The vertical singlet–triplet gap of 4-chloropyridine, by partitioning

4-Chloropyridine, C₅H₄ClN, is the planar ring N–CH–CH–C(Cl)–CH–CH, numbered 1 to 6 in that order, with Cl7 on C4. The ring atoms lie on a circle in the yz plane, with z pointing from its centre to N1 and numbers increasing from +z towards +y, and outside bonds are radial. Its bonds, and their symmetric copies, are N1–C2 = 1.33, C2–C3 = 1.40, C3–C4 = 1.40, C4–Cl7 = 1.74 and C–H = 1.09 Å. Ĥ is the Coulomb Hamiltonian of 8 π electrons (50 more are frozen) in 7 orbitals: π₁² π₂² π₃² π₄² of Hartree–Fock (RHF) in cc-pVDZ, and the 3 virtual π combinations closest to the STO-3G space. Its rounded integrals define a finite-basis problem, not the continuum one. Energies are in mEh, with totals counted from E(RHF) = −705.631 Eh. The Fock levels are π₁ −567 (20% on C4), π₂ −499 (61% on Cl7), π₃ −373 (25% on C4), π₄ −360 (26% each on C3 and C5), π₅ 194 (35% on C4), π₆ 211 (26% each on C2 and C6) and π₇ 430. Percentages are uncertified weights of orbitals on atoms and, below, of vectors in excitations i → a of the RHF determinant (only the largest are listed). The active orbitals are then relaxed to minimize the mean energy of the two states below (CASSCF), and keep their names.

Bound G = E(triplet) − E(singlet) between the lowest states of each spin in these orbitals (labels in C₂v), from growing sets of perturbatively selected configurations. Bounds are rounded outwards. Widths are taken from the printed bounds; other table entries, intermediate steps and diagnostics use unrounded values.

As an exception, the bounds on G come from the printed bounds on the two energies. The Ritz bound U is rounded up.

Each set starts from the heaviest configuration in its spin's lowest state, as found by an untimed diagonalization. The kept configurations give a Ritz bound U, with residual r. Replacing Ĥ's block among the others by anything smaller gives a lower bound, as a small Schur complement. Two choices are a flat floor q, and a scaled diagonal U + κ(D − U), with D each configuration's mean energy. The best q and κ are found from that whole block, and proved by Cholesky factorizations. For small r, the scaled bound is usually about U − e₂/κ, where e₂ = Σr²/(D − U) is the second-order correction.

The singlet (260 ¹A₁ states) starts from RHF's occupations. Its largest second-order terms are 14.2 (π₃ π₄ → π₅ π₆), 11.3 (π₄² → π₆²) and 7.75 (π₃² → π₅²). With a residual norm of 230.72 and q = 229, the flat bound is 115.78 − √(113.22² + 230.72²) ≈ −141.3.
kept | ms | U | ‖r‖ | q | flat bound | e₂ | κ | scaled bound | state that limits κ
1 | 24 | 2.6 | 231 | 229 | −141.3 | 70.1 | 0.32 | −134.5 | 13% π₁ → π₅
4 | 22 | −21.0 | 207 | 242 | −142.2 | 45.4 | 0.36 | −122.9 | 20% π₃² → π₅²
11 | 23 | −46.2 | 170 | 243 | −136.2 | 26.6 | 0.47 | −101.2 | 5.9% π₃² π₄² → π₅² π₆²
28 | 22 | −65.7 | 105 | 250 | −105.0 | 7.86 | 0.56 | −80.8 | 5.8% π₂ π₃² → π₅ π₆²
61 | 26 | −72.7 | 60.4 | 458 | −81.3 | 2.23 | 0.61 | −76.9 | 6.7% π₁ π₂ π₃² → π₅² π₆²
117 | 35 | −74.8 | 33.0 | 543 | −77.1 | 0.609 | 0.65 | −75.9 | 11% π₂² π₃² → π₅² π₆²
With 61 kept, the scaled bound is 1.3 under the uncertified −75.568, and the flat one 5.7. Plain U − e₂ is no bound: with 1 kept it gives −67.5, above that −75.568.

The triplet (290 ³A₁ states) starts from π₄ → π₆. Left outside is a state that is 77% π₃ → π₅, too low for a useful κ. With a residual norm of 230.96 and q = 95, the flat bound is 135.85 − √(40.85² + 230.96²) ≈ −98.7.
kept | ms | U | ‖r‖ | q | flat bound | e₂ | κ | scaled bound | state that limits κ
1 | 14 | 176.8 | 231 | 95 | −98.7 | – | – | – | 77% π₃ → π₅
5 | 27 | 161.0 | 233 | 199 | −64.9 | 80.0 | 0.10 | −50.3 | 28% π₁ → π₅
11 | 28 | 126.5 | 206 | 222 | −43.2 | 49.2 | 0.21 | −9.8 | 28% π₁ → π₅
32 | 26 | 98.3 | 162 | 339 | 6.4 | 23.8 | 0.49 | 50.2 | 10% π₁ → π₅
68 | 32 | 78.8 | 103 | 343 | 25.9 | 8.12 | 0.55 | 60.4 | 26% π₁ → π₅
130 | 60 | 69.6 | 45.7 | 374 | 59.8 | 1.33 | 0.67 | 67.3 | 25% π₁ → π₅
With 68 kept, the scaled bound is 7.6 under the uncertified 67.972, and the flat one 42. Plain U − e₂ is no bound: with 5 kept it gives 81.0, above that 67.972. Ignoring the signs outside the kept 68, as Gershgorin's discs do, would cut κ from 0.55 to −0.27.

Factorizations show that no other symmetry of either spin in this space falls below its bound. Row by row, with the better lower bound, G lies in [−101.3, 311.3], [−29.3, 283.9], [36.4, 227.7], [115.9, 179.1], [133.1, 155.7] and [142.1, 145.5]. The last is [3.866, 3.960] eV, with a width of 2.4% of the uncertified |G| = 143.5 mEh. In this space the singlet is lower, as row 3 is the first to show.